Closed-walk bounds for the Γ-matrix Kitaev model on the anisotropic triangular lattice, K = (2, 3)

Eight-level systems, each with seven anticommuting Hermitian matrices Γ that square to 1, sit on the infinite anisotropic triangular lattice. Its 2D cell has one site (A), and A(0,1) is A shifted by (0,1) cells. Each cell's three bonds form two symmetry classes:
class 1, K₁ = 2: A–A(0,1), A–A(1,−1) (making a connected net)
class 2, K₂ = 3: A–A(1,0) (making chains)
A site uses a different Γ for each of its bonds in H = Σ K ΓᵢΓⱼ. Bound the ground-state energy per site, e, without assuming a flux sector.

Bounds are rounded outwards (lower ones down, upper ones up), and any percentage after “over” down. Gaps come from the printed bounds.

Kitaev's mapping turns H into free Majorana fermions with conserved bond signs uᵢⱼ = −uⱼᵢ = ±1. For the best signs, e = −⟨|ε|⟩/2, averaged over the eigenvalues ε of Mᵢⱼ = iKuᵢⱼ. Row sums show |ε| ≤ 14. The moments μₙ = ⟨εⁿ⟩ count closed walks, and odd loops cancel against their reverses. Let w₁, w₂ be the mean product of iu around these loops, from −1 (π flux) to 1:
w₁: A–A(1,0)–A(1,1)–A(0,1), two squares a cell
w₂: A–A(0,1)–A(1,0)–A(1,−1), one square a cell
With ΣK² = 34 at A,
  μ₂ = 34
  μ₄ = 2086 + 576w₁ + 128w₂
  μ₆ = 152116 + 91584w₁ + 21312w₂ + 28320v
where −1 ≤ v ≤ 1 averages the 15 further loops a cell that 6 steps can trace.

Cauchy–Schwarz gives e ≥ −√μ₂/2 ≥ −2.9155. An even polynomial that touches t = |ε| from above at 5 and 8 uses more:
  334400 + 26601t² − 218t⁴ + t⁶ − 175760t = (t − 5)²(t − 8)²(209 + 26t + t²) ≥ 0.
Averaging gives 175760⟨|ε|⟩ ≤ 936202 − 33984w₁ − 6592w₂ + 28320v, which is at most 1005098, at w₁ = −1, w₂ = −1 and v = 1. So e ≥ −502549/175760 > −2.8593.

For a trial sector, take u = 1 along each bond as listed, but −1 on A–A(0,1) and A–A(1,−1), repeated by (1,1) and (1,−1). Then w₁ = −1 and w₂ = −1, and this sector has μ₄ = 1382 and μ₆ = 64084. Hölder's inequality gives e ≤ −√(μ₂³/μ₄)/2 ≤ −2.6664, and polynomials under |ε| of degree 8 and 60 give −2.8227 and −2.8441. An uncertified band sum is −2.8441.

Any even polynomial above |ε| on [0, 14] bounds e from below once every loop is given its worst flux. A linear program picks one of each degree, and Sturm's theorem checks it. The last two columns describe the uncertified optimum, and like the gap they use the loop relations.
degree | loop types | e ≥ | with loop relations | relative gap to −2.8441 | touches at t | w₁, w₂
2 | 0 | −2.9155 | −2.9155 | 2.5% | 5.8 | –
4 | 2 | −2.8905 | −2.8905 | 1.6% | 5.7, 14.0 | −1, −1
6 | 9 | −2.8592 | −2.8477 | 0.13% | 4.7, 7.3 | −1, −1
8 | 60 | −2.8592 | −2.8469 | 0.098% | 4.7, 7.2, 14.0 | −1, −1
The 1338 loop relations at degree 8 are among the linear inequalities that follow when two loops' signs fix that of a third.

The best lower bound is the table's entry for degree 8 with loop relations, from a separate polynomial that isn't printed. So −2.8469 ≤ e ≤ −2.8441. At degree 8 with the loop relations, w₁ ≥ −0.97 would force e ≥ −2.8429, so over 98% of those squares have π flux; and w₂ ≥ −0.94 would force e ≥ −2.8439, so over 97% of those squares have π flux.